Anticommutation bounds for the Kitaev–Ising model on a trivalent cage of 2 triangles, 1 quadrilateral, 4 pentagons and 1 hexagon

With Pauli matrices X, Y, Z on 12 sites, H is the sum of
−ZᵢZⱼ − 2XᵢXⱼ on i–j = 1–2, 3–4, 5–12, 6–7, 8–11, 9–10
−ZᵢZⱼ − 2YᵢYⱼ on i–j = 1–3, 2–9, 4–5, 6–12, 7–8, 10–11
−3ZᵢZⱼ on i–j = 1–7, 2–3, 4–10, 5–6, 8–9, 11–12
Bound its lowest eigenvalue E₀.

Bounds, including those on the stars' eigenvalues, are rounded outwards (lower ones down, upper ones up). Percentages come from the printed bounds.

The 30 terms alone give E₀ ≥ −12×1 − 12×2 − 6×3 = −54. If strings P anticommute in pairs, (Σ cP)² = Σ c². Split H into such groups, and add up their minima:
  −2X₁X₂ − 2Y₁Y₃ − 3Z₂Z₃ ≥ −√17
  −2X₃X₄ − 2Y₄Y₅ − 3Z₄Z₁₀ ≥ −√17
  −2X₅X₁₂ − 2Y₆Y₁₂ − 3Z₅Z₆ ≥ −√17
  −2X₆X₇ − 2Y₇Y₈ − 3Z₁Z₇ ≥ −√17
  −2X₈X₁₁ − 2Y₁₀Y₁₁ − 3Z₁₁Z₁₂ ≥ −√17
  −2X₉X₁₀ − 2Y₂Y₉ − 3Z₈Z₉ ≥ −√17
  the 12 terms left, one by one, ≥ −12
So E₀ ≥ −12×1 − 6×√17 ≥ −36.739.

Or split H into stars, each with half of each of one site's bonds. Their lowest eigenvalues are at least −2.95 for {1…12}, so E₀ ≥ −35.4.

From above, take a stabilizer state with Z₁Z₂ = Z₃Z₄ = Z₅Z₁₂ = Z₆Z₇ = Z₈Z₁₁ = Z₉Z₁₀ = Z₁Z₃ = Z₂Z₉ = Z₄Z₅ = Z₆Z₁₂ = Z₇Z₈ = +1. Then Z₁₀Z₁₁ = Z₁Z₂·Z₃Z₄·Z₅Z₁₂·Z₆Z₇·Z₈Z₁₁·Z₉Z₁₀·Z₁Z₃·Z₂Z₉·Z₄Z₅·Z₆Z₁₂·Z₇Z₈ = +1, Z₁Z₇ = Z₃Z₄·Z₅Z₁₂·Z₆Z₇·Z₁Z₃·Z₄Z₅·Z₆Z₁₂ = +1, Z₂Z₃ = Z₁Z₂·Z₁Z₃ = +1, Z₄Z₁₀ = Z₁Z₂·Z₃Z₄·Z₉Z₁₀·Z₁Z₃·Z₂Z₉ = +1, Z₅Z₆ = Z₅Z₁₂·Z₆Z₁₂ = +1, Z₈Z₉ = Z₁Z₂·Z₃Z₄·Z₅Z₁₂·Z₆Z₇·Z₁Z₃·Z₂Z₉·Z₄Z₅·Z₆Z₁₂·Z₇Z₈ = +1 and Z₁₁Z₁₂ = Z₆Z₇·Z₈Z₁₁·Z₆Z₁₂·Z₇Z₈ = +1. The other 12 terms average 0, as each anticommutes with one of these (X₁X₂ with Z₁Z₃, X₃X₄ with Z₁Z₃, X₅X₁₂ with Z₄Z₅, X₆X₇ with Z₆Z₁₂, X₈X₁₁ with Z₇Z₈, X₉X₁₀ with Z₂Z₉, Y₁Y₃ with Z₁Z₂, Y₂Y₉ with Z₁Z₂, …). So E₀ ≤ −6×3 − 12×1 = −30.

A Lanczos vector on 4096 states certifies E₀ ≤ −33.00730. Relative to that upper bound, the groups are 11% off, the stars 7.2% and the stabilizer state 9.1%. A moment bound minimizes ⟨H⟩ requiring only ⟨O†O⟩ ≥ 0, for O in the span of 1 and:
  the 36 single Paulis (198 moments after symmetry): no gain over −54
  the 30 terms, knowing only which anticommute (Lovász): E₀ ≥ −35.452, 7.4% off
  the terms, with their true products (396 moments): E₀ ≥ −35.375, 7.2% off
  + all strings on a site or bond (2634 moments, 5 s): E₀ ≥ −33.792, 2.4% off
  + products of touching terms (4775 moments, 26 s): E₀ ≥ −33.085, 0.24% off

Uncertified means of each type of term:
term | Lovász | last relaxation | a ground state
ZZ on 1–2, 3–4, 5–12, … | 0.909 | 0.926 | 0.933
XX | 0.416 | 0.264 | 0.252
ZZ on 1–3, 2–9, 4–5, … | 0.909 | 0.928 | 0.935
YY | 0.416 | 0.265 | 0.253
ZZ on 1–7, 2–3, 4–10, … | 0.809 | 0.868 | 0.875